The anatomy of a DQG certificate for formyl chloride (CHOCl) with C–O at 1.4 Å, (6e, 6o)

The model geometry is planar Cs, with these bond lengths in Å: C–Cl 1.77; C–O 1.18; C–H 1.11. Angles: O–C–Cl 124°, H–C–Cl 110°. From there C–O is set to 1.4 Å, the pieces moving rigidly. H is the Coulomb Hamiltonian of 6 electrons in the 6 natural orbitals of a ¹A′ CASSCF/cc-pVDZ solution, with 13 inner orbitals (11 a′, 2 a″) kept full. This finite model is defined by its integrals in double precision, and its lower bounds say nothing about the continuum.

Orbitals (Cs labels; main atomic weights):
1 (a′): σ(C–H); H 1s 41%, C 2p 29%
2 (a′): σ(C–O); O 2p 61%, C 2p 28%
3 (a″): π(C–O); O 2p 64%, C 2p 36%
4 (a″): π*(C–O); C 2p 59%, O 2p 36%
5 (a′): σ*(C–O); O 2p 31%, C 2s 28%, C 2p 24%
6 (a′): σ*(C–H); H 1s 53%, C 2p 29%

The determinant Φ with occupations |222000⟩ lies at −572.7356 hartree. E is H's lowest singlet eigenvalue, in millihartree (mEh) from there, and −E will be called the correlation energy. Which spin and symmetry blocks of the D, Q and G conditions carry the lower bound, and which squares hold its slack?

Energy bounds are rounded outwards (lower ones down, upper ones up). The gaps and percentages that follow come from the printed numbers, except the channels' shares in Φ and Ψ, which are rounded to add up to 100%.

⟨H⟩ is linear in the one- and two-electron density matrices (the moments), so its minimum under conditions that every state obeys is a lower bound, here certified in interval arithmetic. The minimizing moments are called the optimum. With annihilators a, occupations n = a†a and their total N, ⟨B†B⟩ ≥ 0 for any linear combination B of monomials aa (D), a†a† (Q) or a†a (G). For aaa (T1) or a†aa (T2), the three-electron terms cancel in ⟨B†B + BB†⟩ ≥ 0. T2′ is ⟨B†B + CC†⟩ ≥ 0, where C is of type a†aa and B adds single annihilators to it. The moments are spin-invariant, and obey the sum rules ⟨X(N − 6)⟩ = ⟨XS_z⟩ = 0 for X = 1 or a†a. So the 6 electrons form 6 singlet and 9 triplet pairs, as do the 6 holes. The singlet operators are P(p,q) = (a_p↑a_q↓ + a_q↑a_p↓)/√2, P(p,p) = a_p↑a_p↓ and C(p,q) = (a†_p↑a_q↑ + a†_p↓a_q↓)/√2, and the triplets are represented by R(p,q) = a_p↑a_q↑ and M(p,q) = a†_p↑a_q↓. Each condition thus splits into a singlet and a triplet channel, which are matrices with a row for each operator.

Full CI (95 ¹A′ functions) gives a state Ψ with the leading weights |222000⟩ 0.913, |220200⟩ 0.046, |211110⟩ 0.019, |202020⟩ 0.0076, |022002⟩ 0.0059, |200220⟩ 0.0015 and occupations 1.980, 1.959, 1.882, 0.119, 0.042, 0.019. Ψ proves E ≤ −124.634 and is numerically exact, so a lower bound's gap to that is its own slack. DQG gives E ≥ −133.52 in 0.1 s, a gap of 8.886 mEh, or 7.1% of the correlation energy.

The multipliers found write H − L = Σ w B†B, with L the bound and w ≥ 0 in mEh, up to the sum rules and the spin average. So in Φ the squares add up to −L = 133.52 mEh. These are the largest, with the leading terms of each normalized B (all such details are uncertified).
block | terms of B that annihilate Φ | its other terms | w | ⟨B†B⟩ in Φ | product
G singlet A′ | 0.63 C(2,5) + 0.41 C(3,4) − 0.34 C(6,6) + … | −0.35 C(1,1) + 0.20 C(2,2) + 0.18 C(4,3) + 0.15 C(3,3) + 0.11 C(5,2) + … | 1478 | 0.048 | 70.9
G singlet A′ | 0.79 C(1,6) − 0.25 C(2,5) − 0.25 C(1,5) + … | −0.20 C(1,1) + 0.15 C(2,2) + 0.09 C(6,1) − 0.08 C(4,3) − 0.06 C(5,2) + … | 970 | 0.018 | 17.5
G triplet A′ | 0.81 M(2,5) + 0.41 M(1,6) + 0.38 M(3,4) + … | −0.11 M(4,3) − 0.10 M(5,2) − 0.03 M(6,1) + … | 363 | 0.022 | 7.99
G triplet A′ | 0.71 M(1,6) + 0.35 M(1,1) − 0.26 M(2,5) + … | −0.08 M(6,1) + 0.07 M(4,3) + 0.03 M(5,2) + 0.03 M(6,2) + 0.02 M(5,1) | 531 | 0.014 | 7.43
That is 78% of the sum.

In Ψ they add up to the gap, and the bound would be exact if every B annihilated Ψ. These are the largest there.
block | terms of B that annihilate Φ | its other terms | w | ⟨B†B⟩ in Ψ | product
G singlet A′ | 0.63 C(2,5) + 0.41 C(3,4) − 0.34 C(6,6) + … | −0.35 C(1,1) + 0.20 C(2,2) + 0.18 C(4,3) + 0.15 C(3,3) + 0.11 C(5,2) + … | 1478 | 0.0011 | 1.63
G singlet A″ | 0.69 C(4,5) + 0.41 C(3,2) − 0.35 C(3,5) + … | −0.04 C(4,1) − 0.02 C(5,3) + 0.02 C(6,3) | 377 | 0.0024 | 0.905
G singlet A′ | 0.79 C(3,4) − 0.38 C(2,5) − 0.22 C(5,5) + … | −0.18 C(2,2) + 0.15 C(3,3) + 0.12 C(4,3) + 0.07 C(5,2) + 0.03 C(1,1) + … | 256 | 0.0029 | 0.742
G singlet A″ | 0.63 C(3,5) + 0.53 C(2,4) + 0.47 C(4,5) + … | 0.05 C(4,1) + 0.02 C(5,3) − 0.01 C(6,3) | 317 | 0.0020 | 0.634
That is 44% of the sum.

Each channel's share of those two sums, over all its squares before rounding, and the bound without it:
channel | rows | in Φ | in Ψ | E ≥ without it | factor on the gap
D singlet | 21 | 5% | 4% | −136.57 | ×1.34
D triplet | 15 | < 1% | 2% | −133.73 | ×1.02
Q singlet | 21 | 6% | 7% | −136.19 | ×1.30
Q triplet | 15 | < 1% | 3% | −133.88 | ×1.04
G singlet | 36 | 75% | 69% | −449 | ×36.5
G triplet | 36 | 14% | 15% | −139.31 | ×1.65

Without the G singlet, the optimum violates G, for example on orbitals 2 [σ(C–O)], 3 [π(C–O)], 4 [π*(C–O)] and 5 [σ*(C–O)]. Take B₁ = a†₄↑a₃↑, B₂ = a†₃↓a₄↓ and B₃ = a†₂↑a₅↑.
rounded mean of | Ψ | optimum
B₁†B₁ = n₃↑(1−n₄↑) = n₃↑ − n₃↑n₄↑ | 0.939 | 0.884
B₂†B₂ = (1−n₃↓)n₄↓ = n₄↓ − n₃↓n₄↓ | 0.057 | 0.116
B₃†B₃ = (1−n₂↑)n₅↑ = n₅↑ − n₂↑n₅↑ | 0.018 | 0.114
B₁†B₂ = a†₃↑a₄↑a†₃↓a₄↓ = a†₃↑a†₃↓a₄↓a₄↑ | −0.209 | −0.317
B₁†B₃ = a†₃↑a₄↑a†₂↑a₅↑ = −a†₂↑a†₃↑a₅↑a₄↑ | −0.047 | −0.313
B₂†B₃ = a†₄↓a₃↓a†₂↑a₅↑ = −a†₂↑a†₄↓a₅↑a₃↓ | 0.014 | 0.001
For B = B₁ + 2B₂ + 2B₃, the last column gives ⟨B†B⟩ = 0.884 + 4×0.116 + 4×0.114 − 4×0.317 − 4×0.313 + 8×0.001 = −0.708, against 0.327 in Ψ.

Without the G triplet, the optimum violates G, for example on orbitals 2 [σ(C–O)], 3 [π(C–O)], 4 [π*(C–O)] and 5 [σ*(C–O)]. Take B₁ = a†₅↑a₂↓, B₂ = a†₄↑a₃↓ and B₃ = a†₂↑a₅↓.
rounded mean of | Ψ | optimum
B₁†B₁ = n₂↓(1−n₅↑) = n₂↓ − n₂↓n₅↑ | 0.9688 | 0.9672
B₂†B₂ = n₃↓(1−n₄↑) = n₃↓ − n₃↓n₄↑ | 0.9312 | 0.9247
B₃†B₃ = (1−n₂↑)n₅↓ = n₅↓ − n₂↑n₅↓ | 0.0106 | 0.0133
B₁†B₂ = a†₂↓a₅↑a†₄↑a₃↓ = −a†₂↓a†₄↑a₅↑a₃↓ | 0.0098 | 0.0099
B₁†B₃ = a†₂↓a₅↑a†₂↑a₅↓ = −a†₂↑a†₂↓a₅↓a₅↑ | 0.0925 | 0.1122
B₂†B₃ = a†₃↓a₄↑a†₂↑a₅↓ = −a†₂↑a†₃↓a₅↓a₄↑ | 0.0321 | 0.0530
For B = 2B₁ + B₂ − 14B₃, the last column gives ⟨B†B⟩ = 4×0.9672 + 0.9247 + 196×0.0133 + 4×0.0099 − 56×0.1122 − 28×0.0530 = −0.3273, against 0.8444 in Ψ.

Without the D singlet, the optimum violates D, for example on orbitals 3 [π(C–O)], 4 [π*(C–O)] and 6 [σ*(C–H)]. Take B₁ = a₃↓a₃↑, B₂ = a₄↓a₄↑ and B₃ = a₆↓a₆↑.
rounded mean of | Ψ | optimum
B₁†B₁ = n₃↑n₃↓ | 0.930 | 0.927
B₂†B₂ = n₄↑n₄↓ | 0.049 | 0.057
B₃†B₃ = n₆↑n₆↓ | 0.008 | 0.009
B₁†B₂ = a†₃↑a†₃↓a₄↓a₄↑ | −0.209 | −0.224
B₁†B₃ = a†₃↑a†₃↓a₆↓a₆↑ | −0.001 | −0.010
B₂†B₃ = a†₄↑a†₄↓a₆↓a₆↑ | 0.001 | −0.015
For B = B₁ + 3B₂ + 3B₃, the last column gives ⟨B†B⟩ = 0.927 + 9×0.057 + 9×0.009 − 6×0.224 − 6×0.010 − 18×0.015 = −0.153, against 0.201 in Ψ.

Without the Q singlet, the optimum violates Q, for example on orbitals 1 [σ(C–H)], 3 [π(C–O)] and 4 [π*(C–O)]. Take B₁ = a†₄↑a†₄↓, B₂ = a†₃↑a†₃↓ and B₃ = a†₁↑a†₁↓.
rounded mean of | Ψ | optimum
B₁†B₁ = (1−n₄↑)(1−n₄↓) = 1 − n₄↑ − n₄↓ + n₄↑n₄↓ | 0.930 | 0.929
B₂†B₂ = (1−n₃↑)(1−n₃↓) = 1 − n₃↑ − n₃↓ + n₃↑n₃↓ | 0.048 | 0.056
B₃†B₃ = (1−n₁↑)(1−n₁↓) = 1 − n₁↑ − n₁↓ + n₁↑n₁↓ | 0.008 | 0.010
B₁†B₂ = a₄↓a₄↑a†₃↑a†₃↓ = a†₃↑a†₃↓a₄↓a₄↑ | −0.209 | −0.219
B₁†B₃ = a₄↓a₄↑a†₁↑a†₁↓ = a†₁↑a†₁↓a₄↓a₄↑ | −0.017 | −0.075
B₂†B₃ = a₃↓a₃↑a†₁↑a†₁↓ = a†₁↑a†₁↓a₃↓a₃↑ | 0.004 | −0.003
For B = B₁ + 3B₂ + 3B₃, the last column gives ⟨B†B⟩ = 0.929 + 9×0.056 + 9×0.010 − 6×0.219 − 6×0.075 − 18×0.003 = −0.295, against 0.150 in Ψ.

Without the Q triplet, the optimum violates Q, for example on orbitals 2 [σ(C–O)], 3 [π(C–O)], 4 [π*(C–O)] and 5 [σ*(C–O)]. Take B₁ = a†₃↑a†₄↑ and B₂ = a†₂↑a†₅↑.
rounded mean of | Ψ | optimum
B₁†B₁ = (1−n₃↑)(1−n₄↑) = 1 − n₃↑ − n₄↑ + n₃↑n₄↑ | 0.0021 | 0.0029
B₂†B₂ = (1−n₂↑)(1−n₅↑) = 1 − n₂↑ − n₅↑ + n₂↑n₅↑ | 0.0024 | 0.0007
B₁†B₂ = a₄↑a₃↑a†₂↑a†₅↑ = a†₂↑a†₅↑a₄↑a₃↑ | −0.0013 | −0.0021
In the last column the cross term's size exceeds the Cauchy–Schwarz limit √(0.0029×0.0007) = 0.0014. For B = B₁ + 2B₂, ⟨B†B⟩ = 0.0029 + 4×0.0007 − 4×0.0021 = −0.0027, against 0.0065 in Ψ.

Dropping a single symmetry block of G gives these lower bounds, and factors on the gap.
symmetry | rows | singlet | triplet
A′ | 20 | −449 (×36.5) | −139.07 (×1.62)
A″ | 16 | −140.15 (×1.75) | −133.55 (×1.00)

Adding three-index channels to DQG, one at a time:
added | rows | E ≥ | gap closed | seconds
T1 doublet | 70 | −127.47 | 68% | 0.2
T1 quartet | 20 | −132.06 | 16% | 0.1
T2′ doublet | 222 | −125.212 | 93% | 0.5
T2′ quartet | 90 | −127.64 | 66% | 0.2
all four | 402 | −125.206 | 94% | 0.7